Seven quantum particles joined as a network of 10 bonds: bounds from springs

Seven distinguishable particles of mass 1 move in the three-dimensional continuum at zero total momentum. They are bonded along 12, 13, 15, 16, 23, 24, 25, 45, 56, 67, and H = Σpᵢ²/2mᵢ + Σ_bonds v(r), with ħ = 1. Bound the ground-state energy E for v = −1/r and v = r³.

Bounds are rounded outwards (lower ones down, upper ones up), and the constants in their formulas in the safe direction. Percentages come from the printed numbers.

If the kinetic energy is at least Σap², with each p conjugate to its bond, then E is at least the sum of the lowest levels e(a) of ap² + v. The naive split divides each particle's 1/2m equally among its bonds. Any springs kr²/2 on the bonds give a split that wastes nothing: if their ground state has ⟨r²⟩ = (3/2)D on a bond, then a = kD²/2 and p = Σₗ⟨rₗ·r⟩pₗ/⟨r²⟩ (optimized Hall–Post). In the tables D, a and e are rounded down in turn, and sums count each bond of a row. For k = 1 the normal modes' z = ω² solve (z² − 5z + 3)(z² − 7z + 9)(z² − 8z + 14) = 0, and are 0.697, 1.70, 2.59, 4.30, 5.30, 5.41, so Σω = ΣD ≈ 10.45.
bonds | naive a | D | a
12, 25 | 1/8 + 1/8 = 1/4 | 0.923257 | 0.426201
13, 45 | 1/8 + 1/4 = 3/8 | 1.071150 | 0.573681
15 | 1/8 + 1/8 = 1/4 | 0.924500 | 0.427350
16, 56 | 1/8 + 1/6 = 7/24 | 1.033432 | 0.533990
23, 24 | 1/8 + 1/4 = 3/8 | 1.072883 | 0.575538
67 | 1/6 + 1/2 = 2/3 | 1.323800 | 0.876223

For v = −1/r, scaling gives e(a) = −0.25/a. The best springs obey k ∝ 1/D^(3/2), solved by iteration (0.07 s) and rounded.
bond | naive e | e at k = 1 | tuned k | D | a | e
12 (×2) | −1.0000 | −0.5866 | 0.99 | 0.9816 | 0.4769 | −0.5243
13 (×2) | −0.6667 | −0.4358 | 0.68 | 1.2616 | 0.5411 | −0.4621
15 | −1.0000 | −0.5851 | 1 | 0.9763 | 0.4765 | −0.5247
16 (×2) | −0.8572 | −0.4682 | 0.73 | 1.2063 | 0.5311 | −0.4708
23 (×2) | −0.6667 | −0.4344 | 0.68 | 1.2640 | 0.5432 | −0.4603
67 | −0.3750 | −0.2854 | 0.21 | 2.7548 | 0.7968 | −0.3138
Summing over bonds gives E ≥ −7.7562 (naive), −4.7205 (k = 1) and −4.6735 (tuned k). Parabolas α + 0.101 kr²/2 that touch v lie above it, so envelope theory gives Σα + (3/2)Σω ≤ −6.2212 + 13.0422 × √0.101, and E ≤ −2.0763. A Gaussian with variances sD has ⟨H⟩ ≤ 3.2606/s − 7.1917/√s, so E ≤ −3.9655 at s = 0.822. Write it as exp(−ρ²/4s). Any function of this hyperradius ρ sees at most −0.72458∇² − 29.219/ρ in 18 dimensions, the operator that reproduces those terms, so E ≤ −4.0770.
Thus −4.6735 ≤ E ≤ −4.0770. Relative to the best upper bound, the three splits fall short by 90%, 16% and 15%, and the envelope misses by 49%. Tuning the springs closes 7% of the gap left at k = 1.

For v = r³, scaling gives e(a) ≥ 3.45056 a^(3/5). The best springs obey k ∝ √D, solved by iteration (0.06 s) and rounded.
bond | naive e | e at k = 1 | tuned k | D | a | e
12 (×2) | 1.501 | 2.06851 | 0.86 | 0.983954 | 0.416311 | 2.03957
13 (×2) | 1.915 | 2.47224 | 0.92 | 1.122533 | 0.579636 | 2.48761
15 | 1.501 | 2.07185 | 0.86 | 0.986227 | 0.418236 | 2.04523
16 (×2) | 1.647 | 2.36815 | 0.91 | 1.085748 | 0.536376 | 2.37449
23 (×2) | 1.915 | 2.47704 | 0.92 | 1.124264 | 0.581425 | 2.49221
67 | 2.705 | 3.18756 | 1 | 1.328009 | 0.881803 | 3.19972
Summing over bonds gives E ≥ 18.162 (naive), 24.03129 (k = 1) and 24.03271 (tuned k). Parabolas α + 3.17 kr²/2 that touch v lie below it, so envelope theory gives Σα + (3/2)Σω ≥ −4.443 + 14.968 × √3.17, and E ≥ 22.206. A Gaussian with variances sD has ⟨H⟩ ≤ 3.7421/s + 73.325 s^(3/2), so E ≤ 24.114 at s = 0.259. Functions of its hyperradius see at most −0.83158∇² + 0.92234 ρ³ in 18 dimensions, so E ≤ 24.094.
Thus 24.03271 ≤ E ≤ 24.094. Relative to the best upper bound, the three splits fall short by 25%, 0.26% and 0.25%, and the envelope misses by 7.8%. Tuning the springs closes 2% of the gap left at k = 1.